Freezing one spin at a time: a lower bound for a 12-site piece of the triangular lattice in the Hubbard model

The sites, with one orbital each, lie on a triangular grid:

 1   2   3
       4   5       6
         7   8   9  10
          11  12

The 19 nearest-neighbour bonds are 1–2–3–4–5, 7–8–9–10, 11–12, 2–4, 3–5, 4–7, 5–7, 5–8, 6–9, 6–10, 7–11, 8–11, 8–12 and 9–12. The Hamiltonian is H = −t Σ hᵢⱼ + U Σ nᵢ↑nᵢ↓, where hᵢⱼ = Σσ (c†ᵢσ cⱼσ + h.c.) hops along a bond. Here t = 1 and U = 2, so energies are in units of t.

We bound E₀, the lowest energy of this finite lattice model with 12 electrons, from below using only 12×12 matrices.

Bounds are rounded outwards (lower ones down, upper ones up), unless marked “about”. Gaps and percentages come from the printed numbers.

The one-electron levels are −3.650, −2.602, −1.756, −0.864, −0.110, 0.292, 0.795, 1, 1.220, 1.634, 1.925 and 2.116, so 12 free electrons close a shell below a gap of 0.503. Minimizing the one-body part and the interaction separately gives about −17.38. From above, the best determinant found, which breaks spin symmetry with |n↑ − n↓| up to 0.34, gives −11.228 and a Lanczos vector of spin 0 over 853,776 determinants gives E₀ ≤ −11.943, a correlation energy of 0.715.

Every multiplet has a state with six electrons of each spin. Write H = H↑ + H↓, where H↑ has the up spins' one-body terms and half of the interaction. The down electrons don't move in H↑ (a Falicov–Kimball model), so its minimum is found by freezing them on six sites, raising those by 1, and filling the lowest six levels. H↓ has the same minimum. There are 924 patterns, in 672 symmetry classes, and all were bounded in interval arithmetic in 0.02 s. These are the lowest eight and the highest two. A bond is cut if just one of its ends holds a frozen electron.

frozen on | equivalent patterns | bonds cut | moving electrons there | energy ≥
{3, 4, 6, 7, 8, 9} | 2 | 12 | 1.90 | −6.4056
{3, 4, 6, 8, 9, 11} | 2 | 13 | 1.87 | −6.4055
{3, 4, 6, 8, 9, 10} | 1 | 10 | 2.05 | −6.3968
{2, 4, 5, 6, 8, 12} | 2 | 13 | 1.86 | −6.3851
{2, 4, 6, 7, 8, 9} | 2 | 12 | 1.93 | −6.3833
{4, 6, 8, 9, 10, 11} | 1 | 10 | 1.99 | −6.3806
{2, 4, 5, 6, 8, 9} | 2 | 12 | 1.92 | −6.3795
{2, 4, 6, 8, 9, 10} | 1 | 10 | 2.06 | −6.3793
{1, 2, 3, 5, 11, 12} | 1 | 9 | not unique | −5.5659
{1, 2, 5, 7, 11, 12} | 1 | 10 | not unique | −5.4891

With {3, 4, 6, 7, 8, 9} frozen, the filled levels are −3.077, −2.085, −1.306, −0.779, 0.312 and 0.530, and the next is 1.394. Before rounding, the filled levels add up to the table's first energy, so E₀ ≥ 2×(−6.4056) = −12.8112. That closes 84% of the distance from −17.38 to the upper bound and leaves 121% of the correlation energy.

Nothing yet makes the frozen and the moving electrons share one density, as the two spins do at Sᶻ = 0 in any multiplet. Adding Σ wᵢ(nᵢ↑ − nᵢ↓) to H↑ and subtracting it from H↓ leaves H unchanged, and keeps the halves mirror images. A moving electron now pays wᵢ and a frozen one −wᵢ. The table gives mean densities per spin and site for the pattern above, each rounded on its own, and tuned values of w, with w₁ = 0.

equivalent sites | frozen | moving | trial state | w
1 | 0 | 0.88 | 0.62 | 0
2 | 0 | 0.61 | 0.52 | −0.13
3 | 1 | 0.32 | 0.49 | −0.22
4 | 1 | 0.30 | 0.43 | −0.33
5 | 0 | 0.63 | 0.53 | −0.19
6, 10 | 1/2 | 0.43 | 0.43 | −0.32
7 | 1 | 0.37 | 0.53 | −0.17
8 | 1 | 0.30 | 0.48 | −0.28
9 | 1 | 0.36 | 0.45 | −0.28
11 | 0 | 0.72 | 0.56 | −0.13
12 | 0 | 0.66 | 0.52 | −0.18

lowest patterns now | bonds cut | filled levels' sum ≥ | Σw over the pattern | energy ≥
{1, 5, 6, 7, 8, 12} | 11 | −7.3035 | −1.14 | −6.1635
{2, 5, 6, 7, 9, 11} | 14 | −7.3834 | −1.22 | −6.1634
{1, 4, 5, 6, 7, 12} | 12 | −7.3532 | −1.19 | −6.1632
{2, 3, 6, 8, 9, 11} | 12 | −7.5221 | −1.36 | −6.1621
{1, 5, 6, 7, 9, 11} | 12 | −7.2519 | −1.09 | −6.1619
{1, 4, 5, 6, 8, 12} | 13 | −7.4615 | −1.3 | −6.1615

So E₀ ≥ 2×(−6.1635) = −12.3270, and the gap shrinks by 56%, to 54% of the correlation energy. For other U and electron numbers N the same steps give:

U | N | a lowest pattern at w = 0 | bonds cut | E₀ ≥ | with tuned w | E₀ ≤ (determinant)
−4 | 12 | {1, 2, 5, 6, 9, 11} | 13 | −33.735 | −33.428 | −31.249
0.5 | 12 | {3, 4, 6, 8, 9, 10} | 10 | −16.139 | −15.907 | −15.828
4 | 12 | {3, 4, 6, 7, 8, 12} | 13 | −9.735 | −9.215 | −6.561
8 | 12 | {2, 4, 5, 8, 9, 11} | 13 | −6.316 | −5.963 | −3.450
16 | 12 | {2, 4, 5, 8, 9, 11} | 13 | −3.422 | −3.350 | −1.744
2 | 6 | {1, 5, 12} | 8 | −15.274 | −14.742 | −14.404
2 | 8 | {1, 3, 7, 11} | 9 | −15.859 | −15.615 | −15.027
2 | 10 | {4, 5, 6, 8, 11} | 12 | −15.135 | −14.725 | −13.764
2 | 14 | {2, 5, 6, 7, 8, 9, 10} | 10 | −9.437 | −8.846 | −7.743
2 | 16 | {2, 3, 4, 5, 7, 8, 9, 12} | 6 | −4.946 | −4.092 | −3.212
2 | 18 | {2, 3, 4, 5, 7, 8, 9, 11, 12} | 3 | 0.923 | 1.788 | 2.445